Proving Temple's hypothesis for ¹A′, ³A′ and ³A″ in LiHe₂⁵⁺ (isosceles triangle with apex angle 90°, R = 0.6 bohr)

Two electrons move in the continuum around fixed nuclei: Li and He(2) are each a distance R from He(1), at an angle of 90°, where R = 0.6. In atomic units Ĥ = h₁ + h₂ + 1/r₁₂, with h = −∇²/2 − 3/r_Li − 2/r_He(1) − 2/r_He(2). Energies omit the nuclear repulsion, 4/0.6 + 6/0.6 + 6/0.8485 ≈ 23.738. The point group is Cs, with Li at (0.38, 0, 0), He(1) at (−0.15, −0.27, 0) and He(2) at (−0.42, 0.27, 0). In each of the sectors ¹A′ (totally symmetric), ³A′ and ³A″ (transforming like z), the levels are E₀ ≤ E₁ ≤ …, with each multiplet counted once. How much repulsion must a bound on E₁ keep for Temple's inequality to bound E₀?

Bounds are rounded outwards (lower ones and ρ down, upper ones up). Gaps and widths come from the printed numbers, and the gaps are rounded up.

For a normalized ψ of K symmetrized correlated Gaussians, λ = ⟨Ĥ⟩ is an upper bound and r = (Ĥ − λ)ψ is the residual. If λ < ρ ≤ E₁, then (Ĥ − E₀)(Ĥ − ρ) ≥ 0, which gives Temple's E₀ ≥ λ − ‖r‖²/(ρ − λ). Even with half its kinetic energy, h is certified to stay above −15.5. So with T the electrons' kinetic energy and any s > 0, Ĥ + c ≥ (T + s)/2 for c = 31 + s/2. Dividing the product by Ĥ + c discounts the residual's short wavelengths, and gives the weighted bound E₀ ≥ λ − μ(ρ + c)/(ρ − λ) for a certified μ ≥ 2⟨r|(T + s)⁻¹|r⟩. Both norms are rounded up far enough to cover the rounding of λ.

The states of h below −1.15 are counted by the eigenvalues above 1 of its Birman–Schwinger kernel. Expanding that in 1950 Sturmians, with a bound on the rest, shows that eigenvalue number 31 is at most 0.954, so there are only 30: 20×a′ + 10×a″. Gaussian orbitals |i⟩ approximate those, and 7×a′ + 3×a″ more, marked °, allow for correlation. Bounds on their residuals prove h ≥ Σ eᵢ|i⟩⟨i| − 1.15(1 − P), where P projects on all 40. These are the main ones used below, with their radius about the centre of charge, their mean inverse distance from each kind of centre (which shows where they sit) and their e:

orbital | √⟨r²⟩ | ⟨1/r_Li⟩ | ⟨1/r_He(1)⟩ | ⟨1/r_He(2)⟩ | e
1a′ | 0.532 | 2.67 | 2.29 | 1.68 | −10.957
2a′ | 0.756 | 2.03 | 1.62 | 2.01 | −6.940
3a′ | 0.892 | 1.29 | 1.70 | 1.42 | −5.476
1a″ | 1.01 | 1.19 | 1.21 | 1.10 | −4.809
4a′ | 1.4 | 1.00 | 0.99 | 0.83 | −3.949
6a′ | 1.7 | 0.82 | 0.80 | 0.85 | −2.883
7a′ | 1.8 | 0.79 | 0.73 | 0.76 | −2.757
2a″ | 1.6 | 0.78 | 0.75 | 0.78 | −2.720
3a″ | 1.7 | 0.70 | 0.72 | 0.69 | −2.576
9a′ | 2.1 | 0.63 | 0.72 | 0.65 | −2.491
4a″ | 2.3 | 0.61 | 0.61 | 0.57 | −2.323
7a″ | 3.1 | 0.43 | 0.42 | 0.43 | −1.525
19a′ | 3.7 | 0.37 | 0.41 | 0.38 | −1.430
11a″° | 1.7 | 1.30 | 1.15 | 1.31 | −0.431
23a′° | 1.9 | 1.38 | 1.32 | 1.12 | −0.407
25a′° | 1.6 | 2.16 | 1.44 | 1.43 | −0.261

Without repulsion a configuration has its bare energy, the sum of its e. A state with an electron outside P is only known to lie above −10.957 − 1.15 = −12.107, a ceiling on every bound from these orbitals. Bazley's projection restores part of the repulsion: by Cauchy–Schwarz, 1/r₁₂ is at least the operator that is (Q r₁₂ Q)⁻¹ on a set Q of configurations and 0 elsewhere, so that replacement lowers every level. A bound is set either by an eigenvalue of the matrix inside Q or by something left outside. Q starts from the lowest two configurations. Each later step adds the lowest one outside if that holds the bound down, and otherwise the one that gains most at that step. The first few give a certificate: with their bare energies D on a diagonal and a rounded matrix M ≥ Q r₁₂ Q, completing squares in D + M⁻¹ − x leaves as many negative ones as there are eigenvalues below x. That is done with the exact M⁻¹ and shown rounded, without terms under 0.0005, and rounding M and x can leave it a little below the table's row for the same configurations. The conclusions use each table's last row, and not these short certificates. Each table also shows how far below λ the two bounds on E₀ fall with that ρ, rounded up.

¹A′ has 27·28/2 (a′⊗a′) + 13·14/2 (a″⊗a″) = 469 configurations. With K = 256 (48 s), λ = −20.0581779, ‖r‖² = 0.562, s = 5, c = 33.5 and μ = 2.18×10⁻⁵.

added to Q | its bare energy | ρ set by | ρ | ρ − λ | Temple gap | weighted gap
nothing |  | 1a′ 2a′ | −17.897 | 2.1611779 | 0.261 | 0.0001574
(1a′)² | −10.957 − 10.957 = −21.914 | 1a′ 2a′ | −17.897 | 2.1611779 | 0.261 | 0.0001574
1a′ 2a′ | −10.957 − 6.940 = −17.897 | Q's matrix | −16.489 | 3.5691779 | 0.158 | 0.0001040
1a′ 25a′° | −10.957 − 0.261 = −11.218 | Q's matrix | −16.468 | 3.5901779 | 0.157 | 0.0001035
1a′ 7a′ | −10.957 − 2.757 = −13.714 | Q's matrix | −16.444 | 3.6141779 | 0.156 | 0.0001029
1a′ 6a′ | −10.957 − 2.883 = −13.840 | 1a′ 3a′ | −16.433 | 3.6251779 | 0.156 | 0.0001027
1a′ 3a′ | −10.957 − 5.476 = −16.433 | Q's matrix | −16.428 | 3.6301779 | 0.155 | 0.0001026
all 469 |  | Q's matrix | −16.247 | 3.8111779 | 0.148 | 0.0000987

Dropping the repulsion already gives ρ > λ. For the first three, with x = −16.47:

rows of M | rows of M⁻¹, to four decimals | diagonal of D + M⁻¹ − x
0.675  −0.059  −0.005 | 1.4926  0.1258  0.0181 | −3.9514
−0.059  0.718  −0.125 | 0.1258  1.4275  0.1401 | 0.0005
−0.005  −0.125  1.278 | 0.0181  0.1401  0.7962 | 6.0482

The quadratic form is about 6.048(v₃ + 0.003v₁ + 0.023v₂)² − 3.951(v₁ − 0.032v₂)² + 0.0012v₂². Outside Q nothing is below 1a′ 3a′ at −16.433, so E₁ ≥ −16.47, against the table's −16.468.

³A′ has 27·26/2 (a′⊗a′) + 13·12/2 (a″⊗a″) = 429 configurations. With K = 256 (51 s), λ = −16.745673, ‖r‖² = 0.571, s = 5, c = 33.5 and μ = 3.63×10⁻⁵.

added to Q | its bare energy | ρ set by | ρ | ρ − λ | Temple gap | weighted gap
nothing |  | 1a′ 3a′ | −16.433 | 0.312673 | 1.83 | 0.001982
1a′ 2a′ | −10.957 − 6.940 = −17.897 | 1a′ 3a′ | −16.433 | 0.312673 | 1.83 | 0.001982
1a′ 3a′ | −10.957 − 5.476 = −16.433 | Q's matrix | −15.476 | 1.269673 | 0.450 | 0.000516
1a′ 9a′ | −10.957 − 2.491 = −13.448 | Q's matrix | −15.459 | 1.286673 | 0.444 | 0.000509
3a′ 4a′ | −5.476 − 3.949 = −9.425 | Q's matrix | −15.445 | 1.300673 | 0.440 | 0.000504
1a′ 23a′° | −10.957 − 0.407 = −11.364 | Q's matrix | −15.440 | 1.305673 | 0.438 | 0.000503
1a′ 19a′ | −10.957 − 1.430 = −12.387 | Q's matrix | −15.433 | 1.312673 | 0.435 | 0.000500
all 429 |  | Q's matrix | −15.366 | 1.379673 | 0.414 | 0.000478

Dropping the repulsion already gives ρ > λ. For the first three, with x = −15.461:

rows of M | rows of M⁻¹, to four decimals | diagonal of D + M⁻¹ − x
0.991  −0.019  0.004 | 1.0094  0.0183  −0.0001 | −1.4266
−0.019  1.046  −0.212 | 0.0183  0.9771  0.1024 | 0.0051
0.004  −0.212  2.022 | −0.0001  0.1024  0.5053 | 2.5183

The quadratic form is about 2.518(v₃ + 0.041v₂)² − 1.427(v₁ − 0.013v₂)² + 0.0012v₂². Outside Q nothing is below 1a′ 4a′ at −14.906, so E₁ ≥ −15.461, against the table's −15.459.

³A″ has 27·13 (a′⊗a″) = 351 configurations. With K = 256 (85 s), λ = −14.744923, ‖r‖² = 0.600, s = 10, c = 36 and μ = 5.65×10⁻⁵.

added to Q | its bare energy | ρ set by | ρ | ρ − λ | Temple gap | weighted gap
nothing |  | 1a′ 2a″ | −13.677 | 1.067923 | 0.562 | 0.001182
1a′ 1a″ | −10.957 − 4.809 = −15.766 | 1a′ 2a″ | −13.677 | 1.067923 | 0.562 | 0.001182
1a′ 2a″ | −10.957 − 2.720 = −13.677 | 1a′ 3a″ | −13.533 | 1.211923 | 0.496 | 0.001048
1a′ 3a″ | −10.957 − 2.576 = −13.533 | 1a′ 4a″ | −13.280 | 1.464923 | 0.410 | 0.000877
1a′ 4a″ | −10.957 − 2.323 = −13.280 | Q's matrix | −13.048 | 1.696923 | 0.354 | 0.000765
1a′ 7a″ | −10.957 − 1.525 = −12.482 | Q's matrix | −13.035 | 1.709923 | 0.351 | 0.000759
1a′ 11a″° | −10.957 − 0.431 = −11.388 | Q's matrix | −13.018 | 1.726923 | 0.348 | 0.000752
all 351 |  | Q's matrix | −12.997 | 1.747923 | 0.344 | 0.000744

Dropping the repulsion already gives ρ > λ. For the first three, with x = −13.049:

rows of M | rows of M⁻¹, to four decimals | diagonal of D + M⁻¹ − x
1.117  −0.040  −0.013 | 0.8961  0.0225  0.0069 | −1.8209
−0.040  1.592  0.005 | 0.0225  0.6287  −0.0017 | 0.0007
−0.013  0.005  1.681 | 0.0069  −0.0017  0.5949 | 0.1109

The quadratic form is about −1.821(v₁ − 0.012v₂ − 0.004v₃)² + 0.111(v₃ − 0.015v₂)² + 0.0010v₂². Outside Q nothing is below 1a′ 4a″ at −13.280, so E₁ ≥ −13.28.

Below, E₀ is enclosed by λ and the smallest gap. Separate Ritz calculations bound E₁ from above. The width of E₀'s enclosure is given relative to the ionization energy (the ion's ground energy, from a separate trial function, less this level's upper bound: −10.950 + 20.058 = 9.108 for ¹A′, −10.950 + 16.745 = 5.795 for ³A′, −10.950 + 14.744 = 3.794 for ³A″).

sector | leading configurations of E₀ → E₁ (uncertified) | E₀ | width | E₁ | E₁ − E₀
¹A′ | (1a′)² (98%) → 1a′ 2a′ (97%) | [−20.0582766, −20.0581779] | 0.0011% | [−16.247, −16.103] | [3.811, 3.956]
³A′ | 1a′ 2a′ (over 99%) → 1a′ 3a′ (99%) | [−16.746151, −16.745673] | 0.0082% | [−15.366, −15.338] | [1.379, 1.409]
³A″ | 1a′ 1a″ (99%) → 1a′ 2a″ (96%) | [−14.745667, −14.744923] | 0.020% | [−12.997, −12.965] | [1.747, 1.781]

The second Ritz value of ψ's Gaussians, −15.250 in ³A′ and −12.867 in ³A″, is above E₁ and would be a false ρ. The lowest triplet is ³A′, as the same methods give ³A″ ≥ −14.745667.